Slowest relaxation of a stirred mixture of 4 species

N particles react by
2A ⇌ 2B, k = 27 forward, 3 back
A + B ⇌ 2B, k = 6 forward, 2 back
A + D ⇌ B + D, k = 9 forward, 3 back
B + C ⇌ B + D, k = 6 forward, 2 back
2C ⇌ 2D, k = 18 forward, 2 back
at rates k·nn′/N, or k·n(n − 1)/N for like reactants. Bound the master equation's least nonzero decay rate Δ, over all compositions, as N → ∞.

All bounds are rounded outwards (lower ones down, upper ones up). The percentage width comes from the printed bounds.

Write dp/dt = −Hp/N. Detailed balance holds at A:B:C:D = 1:3:1:3, so H is similar to a sum of positive terms hᵢⱼ, one for each pair of particles. It conserves n(C) + n(D). Two particles: H = [[54,0,−6], [0,6,−4], [−54,−6,10]] on AA,AB,BB; H = [[9,0,−3], [0,6,−2], [−9,−6,5]] on AD,BC,BD; H = [[36,−4], [−36,4]] on CC,DD; and H = 0 on any other pair. So a pair term has norm at most 60.476.

Upper bounds. The fractions obey a′ = −54a² − 6ab − 9ad + 8b² + 3bd, b′ = 54a² + 6ab + 9ad − 8b² − 3bd, c′ = −6bc + 2bd − 36c² + 4d², d′ = 6bc − 2bd + 36c² − 4d². Near an equilibrium, linear observables are eigenfunctions up to an error of order 1/√N, so each nonzero eigenvalue x of the linearized dynamics is at least Δ. Among the species present, its matrix is minus the Jacobian. For absent species it is instead minus the rate matrix of one such particle in that background, which counts as lost when a reaction leaves two of them. A search for equilibria with low x gave these examples. By composition A:B:C:D,
1:3:0:0 has [[63,−21,0,0], [−63,21,0,0], [0,0,9,−3], [0,0,−9,3]]/2, x²(x − 6)(x − 42) = 0, so Δ ≤ 6.
0:0:1:3 has [[27,−9,0,0], [−27,9,0,0], [0,0,72,−24], [0,0,−72,24]]/4, x²(x − 9)(x − 24) = 0, so Δ ≤ 9.
6:18:1:3 has [[783,−261,0,0], [−783,261,0,0], [0,0,180,−60], [0,0,−180,60]]/28, x²(7x − 60)(7x − 261) = 0, so Δ ≤ 60/7.
1:3:1:3 has [[153,−51,0,0], [−153,51,0,0], [0,0,90,−30], [0,0,−90,30]]/8, x²(x − 15)(2x − 51) = 0, so Δ ≤ 15.
1:3:2:6 has [[30,−10,0,0], [−30,10,0,0], [0,0,27,−9], [0,0,−27,9]]/2, x²(x − 18)(x − 20) = 0, so Δ ≤ 18.

Lower bounds. H² sums products of pair terms that coincide (≥ 0), share one particle (T) or are disjoint (R ≥ 0). If T + tR ≥ κH for n particles and some fixed t, averaging over the n-subsets of N particles gives T + tR(n − 3)/(N − 3) ≥ κH(N − 2)/(n − 2). For large N the left side is at most H², so Δ ≥ κ/(n − 2). For n = 3, κ is the least generalized eigenvalue away from the zero mode. On the classes of connected states on which H acts:
AAA,AAB,ABB,BBB: H = [[162,0,−6,0], [0,66,−4,−18], [−162,−12,22,−12], [0,−54,−12,30]], T = [[17496,0,−720,72], [0,2016,−144,−528], [−19440,−432,1080,−216], [1944,−1584,−216,672]], 7κ³ − 1088κ² + 39060κ − 376704 = 0, κ = 16.17
AAC,AAD,ABC,ABD,BBC,BBD: H = [[54,0,0,0,−6,0], [0,72,0,−3,0,−6], [0,0,12,−2,−4,0], [0,−18,−6,20,0,−10], [−54,0,−6,0,22,−4], [0,−54,0,−15,−12,20]], T = [[0,0,0,0,−72,24], [0,2106,0,−180,72,−138], [0,0,72,−42,−72,36], [0,−1080,−126,384,108,−144], [−648,216,−108,54,336,−124], [648,−1242,162,−216,−372,346]], κ = −5.099
ACC,ACD,ADD,BCC,BCD,BDD: H = [[36,0,−4,0,0,0], [0,9,0,0,−3,0], [−36,0,22,0,0,−6], [0,0,0,48,−2,−4], [0,−9,0,−12,11,−4], [0,0,−18,−36,−6,14]], T = [[0,0,−72,0,0,24], [0,0,0,0,−18,12], [−648,0,360,216,18,−132], [0,0,72,936,−72,−80], [0,−54,36,−432,84,−8], [648,54,−396,−720,−12,184]], 5κ⁵ − 172κ⁴ + 960κ³ + 9936κ² − 24192κ − 101088 = 0, κ = −5.387
CCC,CDD: H = [[108,−4], [−108,4]], T = [[7776,−288], [−7776,288]], κ = 72
CCD,DDD: H = [[36,−12], [−36,12]], T = [[288,−96], [−288,96]], κ = 8
That proves nothing.
For n = 4, t = 1, κ is the least generalized eigenvalue away from the zero mode. On the classes of connected states on which H acts:
AAAA,AAAB,AABB,ABBB,BBBB: H = [[324,0,−6,0,0], [0,180,−4,−18,0], [−324,−18,88,−12,−36], [0,−162,−24,48,−24], [0,0,−54,−18,60]], T + R = [[87480,0,−2088,72,216], [0,25488,−720,−2904,576], [−112752,−3240,8064,−576,−2736], [7776,−26136,−1152,4416,−1344], [17496,3888,−4104,−1008,3288]], κ = 41.81
the 8 states connected to AAAC: κ = 7.645
the 9 states connected to AACC: κ = 3.827
the 8 states connected to ACCC: κ = 0.9531
CCCC,CCDD,DDDD: H = [[216,−4,0], [−216,40,−24], [0,−36,24]], T + R = [[38880,−864,96], [−46656,1728,−576], [7776,−864,480]], κ² − 200κ + 3456 = 0, κ = 100 − 4√409
CCCD,CDDD: H = [[108,−12], [−108,12]], T + R = [[8640,−960], [−8640,960]], κ = 80
So Δ ≥ 0.476.

Lower bounds on Δ as n grows. Knabe's version uses only the n-particle gap ε and the pair term's norm, and the other columns are κ/(n − 2):
n | largest matrix | gap ε of H ≥ | Knabe (ε − 60.476)/(n − 2) | t = 0 | t = 1 | t = 100 | seconds
3 | 6 | 6.449 | none | fails (≈ −5.4) | fails (≈ −5.4) | fails (≈ −5.4) | 0.03
4 | 9 | 10.1 | none | fails (≈ −1.3) | 0.476 | 2.20 | 0.06
5 | 12 | 13.61 | none | 0.420 | 1.69 | 3.24 | 0.08
7 | 20 | 20.69 | none | 1.74 | 2.57 | 3.49 | 0.09
10 | 36 | 31.33 | none | 2.45 | 2.98 | 3.51 | 0.1
15 | 72 | 49.01 | none | 2.90 | 3.21 | 3.52 | 0.4
25 | 182 | 84.34 | 1.03 | 3.19 | 3.35 | 3.52 | 2

So 3.52 ≤ Δ ≤ 6, a width of 41% of the upper bound. A worst state (uncertified) at n = 25, t = 100 has mean composition 2:2:24:72%, against 25:75:0:0% for the best equilibrium above.